The order of levels in a quartic-plus-sextic potential in three dimensions

(a) A particle in three dimensions has H = −∇² + V with V = r⁶/2 + r⁴ (ħ²/2m = 1). Let E(n, ℓ) be the level with n radial nodes and angular momentum ℓ ≥ 0. Place E(1, 0) among the nodeless levels E(0, ℓ).
(b) As in (a), with V = r⁶ + r⁴.
(c) As in (a), with V = 4r⁶ + r⁴.

Bounds are rounded outwards (lower ones down, upper ones up). Percentages come from the rounded numbers as printed.

(a) Sector ℓ = 0. Here ∇²ψ = ψ″ + 2ψ′/r, with weight r². Let ξ = P exp(−∫W dr) have one node. States that vanish at ξ's node form a subspace of codimension one, on which Barta's argument works on each side, so E(1, 0) ≥ inf U with U = Hξ/ξ = V + div W − W² + (2WP′ − ∇²P)/P and div W = W′ + 2W/r. W is chosen to cancel the pole, and primes mean d/dr. Take P = r² − 2/3 and W = r³/2 + 23r/12. Then
  2WP′ − ∇²P = 2r⁴ + 23r²/3 − 6 = (2r² + 9)(r² − 2/3)
  V + div W − W² = r⁶/4 − 11r⁴/12 − 169r²/144 + 23/4
  U = r⁶/4 − 11r⁴/12 + 119r²/144 + 59/4
  U − 33889/2304 = r⁶/4 − 11r⁴/12 + 119r²/144 + 95/2304 = (r² − 15/8)²(r²/4 + 61/5760) + (59/5760)(r² − 5/8)² ≥ 0
so E(1, 0) ≥ 33889/2304 > 14.70.

Take φ = e^(−3r²/2) and the orthogonal χ = (r² − 1/2)φ. Matrix elements are taken as (g, Hh) = ∫(g′h′ + Vgh). Averaging over the normalized φ², ⟨rⁿ⁺²⟩/⟨rⁿ⟩ = (n + 3)/6, so ⟨r²⟩ = 1/2, ⟨r⁴⟩ = 5/12, ⟨r⁶⟩ = 35/72, ⟨r⁸⟩ = 35/48 and ⟨r¹⁰⟩ = 385/288. Then
  (φ, Hφ) = ⟨r⁶/2 + r⁴ + 9r²⟩ = 35/144 + 5/12 + 9/2 = 743/144
  (φ, Hχ) = ⟨r⁸/2 + 3r⁶/4 + 17r⁴/2 − 21r²/2⟩ = 35/96 + 35/96 + 85/24 − 21/4 = −47/48
  (χ, Hχ) = ⟨r¹⁰/2 + r⁸/2 + 65r⁶/8 − 83r⁴/4 + 49r²/4⟩ = 385/576 + 35/96 + 2275/576 − 415/48 + 49/8 = 709/288
  ‖χ‖² = ⟨r⁴ − r² + 1/4⟩ = 5/12 − 1/2 + 1/4 = 1/6
The Ritz values solve (E − 743/144)(E − 709/48) = 2209/384, so E(0, 0) ≤ 1435/144 − √((173/36)² + 2209/384) < 4.60 and E(1, 0) ≤ 1435/144 + √((173/36)² + 2209/384) < 15.34.

Sector ℓ = 2, where ψ = r²f(r) times a harmonic and the weight is r⁶. The state f = e^(−ar²/2) has ⟨rⁿ⁺²⟩/⟨rⁿ⟩ = (n + 7)/(2a), and kinetic energy 7a/2. So ⟨H⟩ = 7a/2 + 693/(16a³) + 63/(4a²), which has a minimum near a = 2.81, and a = 3 gives E(0, 2) ≤ 21/2 + 77/48 + 7/4 = 665/48 < 13.86.

Sector ℓ = 3, where ψ = r³f(r) times a harmonic and the weight is r⁸. Here H ≥ inf U with U = V + div W − W² and div W = W′ + 8W/r. For W = 3r,
  div W = 27 and W² = 9r²
  U = r⁶/2 + r⁴ − 9r² + 27
  U − 135/8 = r⁶/2 + r⁴ − 9r² + 81/8 = (r² − 2)²(r²/2 + 1) + 2(r² − 7/4)² ≥ 0
so E(0, 3) ≥ 135/8 > 16.87.

So E(0, 2) < E(1, 0) < E(0, 3), with 14.70 ≤ E(1, 0) ≤ 15.34, a width of 6.2% of its numerical height above E(0, 0). Numerically (uncertified), E(1, 0) ≈ 14.881, E(0, 0) ≈ 4.569, E(0, 2) ≈ 13.555 and E(0, 3) ≈ 18.951.

(b) Sector ℓ = 0. Here ∇²ψ = ψ″ + 2ψ′/r, with weight r². The harmonic potential V₀ = 9r² has levels eₙ = 3(4n + 3). Since
  V − V₀ + 8 = r⁶ + r⁴ − 9r² + 8 = r²(r² − 3/2)² + 4(r² − 45/32)² + 23/256 ≥ 0
min–max gives E(1, 0) ≥ 21 − 8 = 13.

Take φ = e^(−3r²/2) and the orthogonal χ = (r² − 1/2)φ. Averaging over the normalized φ², ⟨rⁿ⁺²⟩/⟨rⁿ⟩ = (n + 3)/6, so ⟨r²⟩ = 1/2, ⟨r⁴⟩ = 5/12, ⟨r⁶⟩ = 35/72, ⟨r⁸⟩ = 35/48 and ⟨r¹⁰⟩ = 385/288. Then
  (φ, Hφ) = ⟨r⁶ + r⁴ + 9r²⟩ = 35/72 + 5/12 + 9/2 = 389/72
  (φ, Hχ) = ⟨r⁸ + r⁶/2 + 17r⁴/2 − 21r²/2⟩ = 35/48 + 35/144 + 85/24 − 21/4 = −53/72
  (χ, Hχ) = ⟨r¹⁰ + 33r⁶/4 − 83r⁴/4 + 49r²/4⟩ = 385/288 + 385/96 − 415/48 + 49/8 = 407/144
  ‖χ‖² = ⟨r⁴ − r² + 1/4⟩ = 5/12 − 1/2 + 1/4 = 1/6
The Ritz values solve (E − 389/72)(E − 407/24) = 2809/864, so E(0, 0) ≤ 805/72 − √((52/9)² + 2809/864) < 5.13 and E(1, 0) ≤ 805/72 + √((52/9)² + 2809/864) < 17.24.

Sector ℓ = 1, where ψ = rf(r) times a harmonic and the weight is r⁴. The state f = e^(−ar²/2) has ⟨rⁿ⁺²⟩/⟨rⁿ⟩ = (n + 5)/(2a), and kinetic energy 5a/2. So ⟨H⟩ = 5a/2 + 315/(8a³) + 35/(4a²), which has a minimum near a = 2.86, and a = 3 gives E(0, 1) ≤ 15/2 + 35/24 + 35/36 = 715/72 < 9.94.

Sector ℓ = 3, where ψ = r³f(r) times a harmonic and the weight is r⁸. Here H ≥ inf U with U = V + div W − W² and div W = W′ + 8W/r. For W = 3r,
  div W = 27 and W² = 9r²
  U = r⁶ + r⁴ − 9r² + 27
  U − 19 = r⁶ + r⁴ − 9r² + 8 = r²(r² − 3/2)² + 4(r² − 45/32)² + 23/256 ≥ 0
so E(0, 3) ≥ 19.

So E(0, 1) < E(1, 0) < E(0, 3), with 13.00 ≤ E(1, 0) ≤ 17.24, a width of 36% of its numerical height above E(0, 0). These bounds don't place E(0, 2). Numerically (uncertified), E(1, 0) ≈ 16.656, E(0, 0) ≈ 5.034, E(0, 1) ≈ 9.673, E(0, 2) ≈ 15.090 and E(0, 3) ≈ 21.175.

(c) Sector ℓ = 0. Here ∇²ψ = ψ″ + 2ψ′/r, with weight r². Let ξ = P exp(−∫W dr) have one node. States that vanish at ξ's node form a subspace of codimension one, on which Barta's argument works on each side, so E(1, 0) ≥ inf U with U = Hξ/ξ = V + div W − W² + (2WP′ − ∇²P)/P and div W = W′ + 2W/r. W is chosen to cancel the pole, and primes mean d/dr. Take P = r² − 9/20 and W = 5r³/4 + 133r/48. Then
  2WP′ − ∇²P = 5r⁴ + 133r²/12 − 6 = (5r² + 40/3)(r² − 9/20)
  V + div W − W² = 39r⁶/16 − 569r⁴/96 − 3289r²/2304 + 133/16
  U = 39r⁶/16 − 569r⁴/96 + 8231r²/2304 + 1039/48
  U − 18607/864 = (r² − 5/4)²(39r²/16 + 7/120) + (13/120)(r² − 5/12)² ≥ 0
so E(1, 0) ≥ 18607/864 > 21.53.

Take φ = e^(−9r²/4) and the orthogonal χ = (r² − 1/3)φ. Averaging over the normalized φ², ⟨rⁿ⁺²⟩/⟨rⁿ⟩ = (n + 3)/9, so ⟨r²⟩ = 1/3, ⟨r⁴⟩ = 5/27, ⟨r⁶⟩ = 35/243, ⟨r⁸⟩ = 35/243 and ⟨r¹⁰⟩ = 385/2187. Then
  (φ, Hφ) = ⟨4r⁶ + r⁴ + 81r²/4⟩ = 140/243 + 5/27 + 27/4 = 7301/972
  (φ, Hχ) = ⟨4r⁸ − r⁶/3 + 239r⁴/12 − 63r²/4⟩ = 140/243 − 35/729 + 1195/324 − 21/4 = −1507/1458
  (χ, Hχ) = ⟨4r¹⁰ − 5r⁸/3 + 721r⁶/36 − 565r⁴/18 + 49r²/4⟩ = 1540/2187 − 175/729 + 25235/8748 − 2825/486 + 49/12 = 787/486
  ‖χ‖² = ⟨r⁴ − 2r²/3 + 1/9⟩ = 5/27 − 2/9 + 1/9 = 2/27
The Ritz values solve (E − 7301/972)(E − 787/36) = 2271049/157464, so E(0, 0) ≤ 14275/972 − √((3487/486)² + 2271049/157464) < 6.57 and E(1, 0) ≤ 14275/972 + √((3487/486)² + 2271049/157464) < 22.81.

Sector ℓ = 2, where ψ = r²f(r) times a harmonic and the weight is r⁶. The state f = e^(−ar²/2) has ⟨rⁿ⁺²⟩/⟨rⁿ⟩ = (n + 7)/(2a), and kinetic energy 7a/2. So ⟨H⟩ = 7a/2 + 693/(2a³) + 63/(4a²), which has a minimum near a = 4.28, and a = 4 gives E(0, 2) ≤ 14 + 693/128 + 63/64 = 2611/128 < 20.40.

Sector ℓ = 3, where ψ = r³f(r) times a harmonic and the weight is r⁸. Here H ≥ inf U with U = V + div W − W² and div W = W′ + 8W/r. For W = 4r,
  div W = 36 and W² = 16r²
  U = 4r⁶ + r⁴ − 16r² + 36
  U − 199/8 = 4r⁶ + r⁴ − 16r² + 89/8 = (r² − 1)²(4r² + 1) + 8(r² − 9/8)² ≥ 0
so E(0, 3) ≥ 199/8 > 24.87.

So E(0, 2) < E(1, 0) < E(0, 3), with 21.53 ≤ E(1, 0) ≤ 22.81, a width of 8.3% of its numerical height above E(0, 0). Numerically (uncertified), E(1, 0) ≈ 22.024, E(0, 0) ≈ 6.509, E(0, 2) ≈ 19.804 and E(0, 3) ≈ 27.929.